Ising diamond chain, with J₁, J₂, J₃, J₄, J₅ and h

Each cell of an infinite diamond chain has spins a, b and c, each ±1. A prime marks a spin of the previous cell. The energy is the sum over cells of w = J₁bc + J₂(ab + ac′) + J₃(ac + ab′) + J₄aa′ + J₅(bb′ + cc′) − h(a + b + c). Bound the least energy per cell, E₀, over all sequences, for (J₁, J₂, J₃, J₄, J₅, h) = (3, 1, 1, 2, −1, 1), (2, 1, 1, 1, 1, 1) and (1, 2, 1, −2, 1, 3).

A sequence is a walk v → v′ on 8 states, the last cell, and w(x) is the cost of appending x. For any function u, u(v′) − u(v) telescopes, so E₀ ≥ min [w + u(v′) − u(v)] over all steps. Any cycle's mean cost is an upper bound, and the best u reaches the minimum mean cycle.

For (3, 1, 1, 2, −1, 1), no step is cheaper than appending ++− to −+−, so E₀ ≥ −3 − 2 − 2 − 1 = −8. Let fₖ(v) = min [w + fₖ₋₁(v′)], with f₀ = 0, be the least cost of k steps from v.

v | w(+++) | w(++−) | w(+−+) | w(+−−) | w(−++) | w(−+−) | w(−−+) | w(−−−) | f₁ | f₂ | f₃ | f₄
+++ | 4 | 0 | 0 | 8 | −6 | −6 | −6 | 6 | −6 | −14 | −20 | −28
++− | 4 | −4 | 0 | 4 | −2 | −6 | −2 | 6 | −6 | −14 | −20 | −28
+−+ | 4 | 0 | −4 | 4 | −2 | −2 | −6 | 6 | −6 | −14 | −20 | −28
+−− | 4 | −4 | −4 | 0 | 2 | −2 | −2 | 6 | −4 | −10 | −18 | −24
−++ | 0 | −4 | −4 | 4 | −2 | −2 | −2 | 10 | −4 | −10 | −18 | −24
−+− | 0 | −8 | −4 | 0 | 2 | −2 | 2 | 10 | −8 | −14 | −22 | −28
−−+ | 0 | −4 | −8 | 0 | 2 | 2 | −2 | 10 | −8 | −14 | −22 | −28
−−− | 0 | −8 | −8 | −4 | 6 | 2 | 2 | 10 | −8 | −14 | −22 | −28

Cutting the walk into free pieces of k steps gives E₀ ≥ min fₖ/k = −8, −7, −22/3, −7. Karp's algorithm finds the cycle (++− −+−), which gives E₀ ≤ −7, leaving gaps of 5.9%, 0, 2.0%, 0. Gaps are relative to the full range of the energy per cell, from the minimum to the maximum mean cycle, 17. Take u = min [fₖ + 7k] over k = 0 to 4. Then no excess Δ = w + u(v′) − u(v) + 7 is negative:

v | u | Δ(+++) | Δ(++−) | Δ(+−+) | Δ(+−−) | Δ(−++) | Δ(−+−) | Δ(−−+) | Δ(−−−)
+++ | 0 | 11 | 7 | 7 | 15 | 1 | 0 | 0 | 12
++− | 0 | 11 | 3 | 7 | 11 | 5 | 0 | 4 | 12
+−+ | 0 | 11 | 7 | 3 | 11 | 5 | 4 | 0 | 12
+−− | 0 | 11 | 3 | 3 | 7 | 9 | 4 | 4 | 12
−++ | 0 | 7 | 3 | 3 | 11 | 5 | 4 | 4 | 16
−+− | −1 | 8 | 0 | 4 | 8 | 10 | 5 | 9 | 17
−−+ | −1 | 8 | 4 | 0 | 8 | 10 | 9 | 5 | 17
−−− | −1 | 8 | 0 | 0 | 4 | 14 | 9 | 9 | 17

Δ vanishes along −+− → ++− → −+−, which repeats (++− −+−), so E₀ = 2J₅ − J₁ − J₄ = −7. The only other such cycle, (+−+ −−+), shares no state with it, so there is no residual entropy. Now vary h ≥ 0 alone. As E₀ is concave, certificates at the crossings and limits (not shown) prove the whole table.

a ground state | E₀ | range
(++− −+−) | −7 | 0 ≤ h ≤ 3
(+++ −++) | −1 − 2h | 3 ≤ h ≤ 8
(+++) | 7 − 3h | h ≥ 8

For (2, 1, 1, 1, 1, 1), no step is cheaper than appending +−+ to −+−, so E₀ ≥ −2 − 2 + 2 − 1 − 2 − 1 = −6.

v | w(+++) | w(++−) | w(+−+) | w(+−−) | w(−++) | w(−+−) | w(−−+) | w(−−−) | f₁ | f₂ | f₃ | f₄
+++ | 6 | 0 | 0 | 2 | −2 | −4 | −4 | 2 | −4 | −10 | −14 | −20
++− | 2 | 0 | −4 | 2 | −2 | 0 | −4 | 6 | −4 | −10 | −14 | −20
+−+ | 2 | −4 | 0 | 2 | −2 | −4 | 0 | 6 | −4 | −10 | −14 | −20
+−− | −2 | −4 | −4 | 2 | −2 | 0 | 0 | 10 | −4 | −8 | −14 | −18
−++ | 4 | −2 | −2 | 0 | 0 | −2 | −2 | 4 | −2 | −8 | −12 | −18
−+− | 0 | −2 | −6 | 0 | 0 | 2 | −2 | 8 | −6 | −10 | −16 | −20
−−+ | 0 | −6 | −2 | 0 | 0 | −2 | 2 | 8 | −6 | −10 | −16 | −20
−−− | −4 | −6 | −6 | 0 | 0 | 2 | 2 | 12 | −6 | −10 | −16 | −20

So E₀ ≥ min fₖ/k = −6, −5, −16/3, −5. Karp's algorithm finds the cycle (++− −−+), which gives E₀ ≤ −5, leaving gaps of 5.9%, 0, 2.0%, 0. Gaps are relative to the full range, 17. Take u = min [fₖ + 5k] over k = 0 to 4. Then no excess Δ = w + u(v′) − u(v) + 5 is negative:

v | u | Δ(+++) | Δ(++−) | Δ(+−+) | Δ(+−−) | Δ(−++) | Δ(−+−) | Δ(−−+) | Δ(−−−)
+++ | 0 | 11 | 5 | 5 | 7 | 3 | 0 | 0 | 6
++− | 0 | 7 | 5 | 1 | 7 | 3 | 4 | 0 | 10
+−+ | 0 | 7 | 1 | 5 | 7 | 3 | 0 | 4 | 10
+−− | 0 | 3 | 1 | 1 | 7 | 3 | 4 | 4 | 14
−++ | 0 | 9 | 3 | 3 | 5 | 5 | 2 | 2 | 8
−+− | −1 | 6 | 4 | 0 | 6 | 6 | 7 | 3 | 13
−−+ | −1 | 6 | 0 | 4 | 6 | 6 | 3 | 7 | 13
−−− | −1 | 2 | 0 | 0 | 6 | 6 | 7 | 7 | 17

Δ vanishes along −−+ → ++− → −−+, which repeats (++− −−+), so E₀ = 2J₂ − J₁ − 2J₃ − J₄ − 2J₅ = −5. The only other such cycle, (+−+ −+−), shares no state with it, so there is no residual entropy. Now vary h ≥ 0 alone.

a ground state | E₀ | range
(++− −−+) | −5 | 0 ≤ h ≤ 2
(++− +−+) | −3 − h | 2 ≤ h ≤ 6
(+++) | 9 − 3h | h ≥ 6

For (1, 2, 1, −2, 1, 3), no step is cheaper than appending +++ to +−−, so E₀ ≥ 1 − 2 − 2 − 9 = −12.

v | w(+++) | w(++−) | w(+−+) | w(+−−) | w(−++) | w(−+−) | w(−−+) | w(−−−) | f₁ | f₂ | f₃ | f₄
+++ | −2 | −2 | −4 | 0 | −4 | 0 | 2 | 10 | −4 | −12 | −20 | −28
++− | −8 | −4 | −10 | −2 | −2 | 6 | 4 | 16 | −10 | −16 | −26 | −32
+−+ | −6 | −6 | −4 | 0 | −4 | 0 | 6 | 14 | −6 | −16 | −22 | −32
+−− | −12 | −8 | −10 | −2 | −2 | 6 | 8 | 20 | −12 | −18 | −26 | −34
−++ | 2 | 2 | 0 | 4 | −8 | −4 | −2 | 6 | −8 | −16 | −24 | −32
−+− | −4 | 0 | −6 | 2 | −6 | 2 | 0 | 12 | −6 | −14 | −22 | −30
−−+ | −2 | −2 | 0 | 4 | −8 | −4 | 2 | 10 | −8 | −16 | −24 | −32
−−− | −8 | −4 | −6 | 2 | −6 | 2 | 4 | 16 | −8 | −14 | −22 | −30

So E₀ ≥ min fₖ/k = −12, −9, −26/3, −17/2. Karp's algorithm finds the cycle (−++), which gives E₀ ≤ −8, leaving gaps of 17%, 4.2%, 2.8%, 2.1%. Gaps are relative to the full range, 24. Take u = min [fₖ + 8k] over k = 0 to 4. Then no excess Δ = w + u(v′) − u(v) + 8 is negative:

v | u | Δ(+++) | Δ(++−) | Δ(+−+) | Δ(+−−) | Δ(−++) | Δ(−+−) | Δ(−−+) | Δ(−−−)
+++ | 0 | 6 | 4 | 4 | 4 | 4 | 8 | 10 | 18
++− | −2 | 2 | 4 | 0 | 4 | 8 | 16 | 14 | 26
+−+ | 0 | 2 | 0 | 4 | 4 | 4 | 8 | 14 | 22
+−− | −4 | 0 | 2 | 2 | 6 | 10 | 18 | 20 | 32
−++ | 0 | 10 | 8 | 8 | 8 | 0 | 4 | 6 | 14
−+− | 0 | 4 | 6 | 2 | 6 | 2 | 10 | 8 | 20
−−+ | 0 | 6 | 4 | 8 | 8 | 0 | 4 | 10 | 18
−−− | 0 | 0 | 2 | 2 | 6 | 2 | 10 | 12 | 24

Δ vanishes along −++ → −++, which repeats (−++), so E₀ = J₁ − 2J₂ − 2J₃ + J₄ + 2J₅ − h = −8. The only other such cycle, (++− +−+), shares no state with it, so there is no residual entropy. Now vary J₂ alone.

a ground state | E₀ | range
(+++) | 2J₂ − 6 | J₂ ≤ −1
(++− +−+) | −8 | −1 ≤ J₂ ≤ 2
(−++) | −4 − 2J₂ | J₂ ≥ 2